Replacing an exponential by a rational function for a Gaussian well in three dimensions

(a) A particle in three dimensions has H = −∇² + V with V = r²/4 − 6e^(−r²) (ħ²/2m = 1). E₀ is its lowest energy. Enclose E₀ using only rational arithmetic for the lower bound.
(b) As in (a), with V = r²/4 − 20e^(−r²).

Bounds are rounded outwards (lower ones down, upper ones up). Gaps and percentages come from the rounded numbers as printed.

(a) The ground state has no node, so work among radial states. Here ∇²ψ = ψ″ + 2ψ′/r, with weight r².

For real W(r), integrating ‖ψ′ + Wψ‖² by parts gives H = A†A + U, with A = d/dr + W and U = V + div W − W², where div W = W′ + 2W/r (it is enough to treat ψ that vanish near r = 0). As A†A ≥ 0, E₀ ≥ inf U, and a number lies under U if the difference can be written with no negative term. Cutting the series of e^(r²) makes the well deeper, so V may be replaced by a rational function under it.

With V ≥ r²/4 − 6/(1 + r²) and W = 13r/(2(r² + 4)),
  div W − W² = −13(11r² − 24)/(4(r² + 4)²)
  (r² + 1)(r² + 4)²(U + 41/30) = r⁸/4 + 217r⁶/60 − 469r⁴/20 + 621r²/20 + 58/15 = (r² − 13/5)²(r⁴/4 + 59r²/12 + 32/75) + 4r²/125 + 614/625 ≥ 0
so E₀ ≥ −41/30 > −1.37.

With V ≥ r²/4 − 6/(1 + r² + r⁴/2) and W = 69r/(10(r² + 4)),
  div W − W² = −69(59r² − 120)/(100(r² + 4)²)
  (r² + 4)²(r⁴ + 2r² + 2)(U + 33/40) = r¹⁰/4 + 133r⁸/40 − 599r⁶/25 + 2943r⁴/100 + 1789r²/50 = r²(r² − 3)²(r⁴/4 + 193r²/40 + 137/50) + 489r⁴/200 + 278r²/25 ≥ 0
so E₀ ≥ −33/40 > −0.83.

With V ≥ r²/4 − 6/(1 + r² + r⁴/2 + r⁶/6) and W = 43r/(6(r² + 4)),
  div W − W² = −43(37r² − 72)/(36(r² + 4)²)
  (r² + 4)²(r⁶ + 3r⁴ + 6r² + 6)(U + 7/10) = r¹²/4 + 69r¹⁰/20 − 4499r⁸/180 + 667r⁶/60 + 1927r⁴/30 + 2629r²/30 + 36/5 = (r² − 7/2)²(r⁸/4 + 26r⁶/5 + 6007r⁴/720 + 4189r²/720 + 144/245) + 20411r⁴/9408 + 82561r²/4032 ≥ 0
so E₀ ≥ −7/10 = −0.7.

Upper bound. With the true V, ψ = e^(−ar²/2) has ⟨H⟩ = 3a/2 + 3/(8a) − 6(a/(a + 1))^(3/2), least near a = 1.30. For a = 4/3, E₀ ≤ 2 + 9/32 − 6(4/7)^(3/2) = 73/32 − 48√7/49 < −0.31.

So −0.70 ≤ E₀ ≤ −0.31, a gap of 21% of the kinetic energy (1.89). Numerically (uncertified) E₀ ≈ −0.377. On the same scale the lower bounds −1.37, −0.83 and −0.70 miss it by 53%, 24% and 17%, and the upper by 3.5%.

(b) With V ≥ r²/4 − 20/(1 + r²) and W = 20r/(3(r² + 2)),
  div W − W² = −20(17r² − 18)/(9(r² + 2)²)
  (r² + 1)(r² + 2)²(U + 10) = r⁸/4 + 45r⁶/4 − 52r⁴/9 + 29r²/9 = (676/261)r²(r² − 29/26)² + r⁸/4 + 9041r⁶/1044 ≥ 0
so E₀ ≥ −10.

With V ≥ r²/4 − 20/(1 + r² + r⁴/2) and W = 8r/(r² + 2),
  div W − W² = −8(7r² − 6)/(r² + 2)²
  (r² + 2)²(r⁴ + 2r² + 2)(U + 9) = r¹⁰/4 + 21r⁸/2 + 3r⁶/2 + 26r⁴ − 30r² + 8 = (r² − 1/2)²(r⁶/4 + 8r⁴ + 8r² + 32) + 11r⁸/4 + 23r⁶/16 ≥ 0
so E₀ ≥ −9.

With V ≥ r²/4 − 20/(1 + r² + r⁴/2 + r⁶/6) and W = 8r/(r² + 2),
  div W − W² = −8(7r² − 6)/(r² + 2)²
  (r² + 2)²(r⁶ + 3r⁴ + 6r² + 6)(U + 89/10) = r¹²/4 + 213r¹⁰/20 + 59r⁸/5 + 863r⁶/10 + 369r⁴/5 − 474r²/5 + 108/5 = (r² − 2/5)²(r⁸/4 + 217r⁶/20 + 511r⁴/25 + 165r²/2 + 135) + 2302r⁶/125 + 956r⁴/625 ≥ 0
so E₀ ≥ −89/10 = −8.9.

Upper bound. With the true V, ψ = e^(−ar²/2) has ⟨H⟩ = 3a/2 + 3/(8a) − 20(a/(a + 1))^(3/2), least near a = 3.23. For a = 3, E₀ ≤ 9/2 + 1/8 − 20(3/4)^(3/2) = 37/8 − 15√3/2 < −8.36.

So −8.90 ≤ E₀ ≤ −8.36, a gap of 11% of the kinetic energy (4.76). Numerically (uncertified) E₀ ≈ −8.440. On the same scale the lower bounds −10.00, −9.00 and −8.90 miss it by 33%, 12% and 9.7%, and the upper by 1.7%.